Closed-walk bounds for the Kitaev model on a planar tiling (3.8²; 6.8²), K = (1, 1, 1)

Spins 1/2, with their three Pauli matrices Γ, sit on an infinite planar tiling with the polygons (3.8²; 6.8²) around its vertices. Its 2D cell has twelve sites (A1 to A6, B1 to B6), and B3(0,1) is B3 shifted by (0,1) cells. Each cell's 18 bonds form three symmetry classes:
class 1, K₁ = 1: A1–A2, A1–A3, A2–A3, A4–A5, A4–A6, A5–A6 (making triangles)
class 2, K₂ = 1: B1–B3(0,1), B1–B6, B2–B3, B2–B4, B4–B5(1,−1), B5–B6(−1,0) (making hexagons)
class 3, K₃ = 1: A1–B2, A2–B1, A3–B5, A4–B6, A5–B4, A6–B3(1,0) (making dimers)
A site uses a different Γ for each of its bonds in H = Σ K ΓᵢΓⱼ. Bound the ground-state energy per site, e, without assuming a flux sector.

Bounds are rounded outwards (lower ones down, upper ones up). Gaps come from the printed bounds.

Kitaev's mapping turns H into free Majorana fermions with conserved bond signs uᵢⱼ = −uⱼᵢ = ±1. For the best signs, e = −⟨|ε|⟩/2, averaged over the eigenvalues ε of Mᵢⱼ = iKuᵢⱼ. Row sums show |ε| ≤ 3. The moments μₙ = ⟨εⁿ⟩ count closed walks, and odd loops cancel against their reverses. Let w₁, w₂, w₃ be the mean product of iu around these loops, from −1 (π flux) to 1:
w₁: B1–B6–B5(1,0)–B4(0,1)–B2(0,1)–B3(0,1), one hexagon a cell
w₂: A1–A2–B1–B6–A4–A5–B4–B2, three octagons a cell
w₃: A1–A3–A2–B1–B6–A4–A6–A5–B4–B2, three decagons a cell
With ΣK² = 3 at A1 and 3 at B1,
  μ₂ = 3
  μ₄ = 15
  μ₆ = 86 + w₁
  μ₈ = 527 + 16w₁ + 4w₂
  μ₁₀ = 3363 + 180w₁ + 80w₂ + 5w₃

Cauchy–Schwarz gives e ≥ −√μ₂/2 ≥ −0.8661. An even polynomial that touches t = |ε| from above at 1 and 5/2 uses more:
  1475 + 2211t² − 272t⁴ + 16t⁶ − 3430t = (t − 1)²(2t − 5)²(59 + 28t + 4t²) ≥ 0.
Averaging gives 3430⟨|ε|⟩ ≤ 5404 + 16w₁, which is at most 5420, at w₁ = 1. So e ≥ −271/343 > −0.7901.

For a trial sector, take u = 1 along each bond as listed, but −1 on B1–B3(0,1), repeated in every cell. Then w₁ = 1, w₂ = −1 and w₃ = 1, and this sector has μ₄ = 15 and μ₆ = 87. Hölder's inequality gives e ≤ −√(μ₂³/μ₄)/2 ≤ −0.6708, and polynomials under |ε| of degree 8, 12, 16, 20 and 60 give −0.7327, −0.7521, −0.7598, −0.7641 and −0.7708. An uncertified band sum is −0.7709.

Any even polynomial above |ε| on [0, 3] bounds e from below once every loop is given its worst flux. A linear program picks one of each degree, and Sturm's theorem checks it. The last two columns describe the uncertified optimum, and like the gap they use the loop relations.
degree | loop types | e ≥ | with loop relations | relative gap to −0.7708 | touches at t | w₁, w₂, w₃
2 | 0 | −0.8661 | −0.8661 | 12% | 1.7 | –
4 | 0 | −0.8204 | −0.8204 | 6.4% | 1.4, 3.0 | –
6 | 1 | −0.7899 | −0.7899 | 2.5% | 1.0, 2.4 | 1
8 | 2 | −0.7843 | −0.7843 | 1.8% | 0.9, 2.3, 3.0 | 1, −1
10 | 3 | −0.7780 | −0.7780 | 0.93% | 0.7, 1.9, 2.6 | 1, −1, 1
12 | 4 | −0.7764 | −0.7764 | 0.73% | 0.7, 1.8, 2.5, 3.0 | 1, −1, 1
14 | 7 | −0.7744 | −0.7733 | 0.32% | 0.6, 1.4, 2.2, 2.6 | 1, −1, 1
16 | 12 | −0.7741 | −0.7728 | 0.26% | 0.5, 1.3, 2.2, 2.6, 3.0 | 1, −1, 1
18 | 30 | −0.7739 | −0.7719 | 0.14% | 0.5, 1.2, 1.9, 2.3, 2.7 | 1, −0.98, 1
20 | 61 | −0.7739 | −0.7717 | 0.12% | 0.5, 1.2, 1.8, 2.3, 2.7, 3.0 | 1, −1, 1
The 1224 loop relations at degree 20 are among the linear inequalities that follow when two loops' signs fix that of a third.

The best lower bound is the table's entry for degree 20 with loop relations, from a separate polynomial that isn't printed. So −0.7717 ≤ e ≤ −0.7708. At degree 20 with the loop relations, w₁ ≤ 0.68 would force e ≥ −0.7707, so over 84% of those hexagons have zero flux; and w₂ ≥ −0.5 would force e ≥ −0.7707, so over 75% of those octagons have π flux; and w₃ ≤ 0.58 would force e ≥ −0.7707, so over 79% of those decagons have zero flux.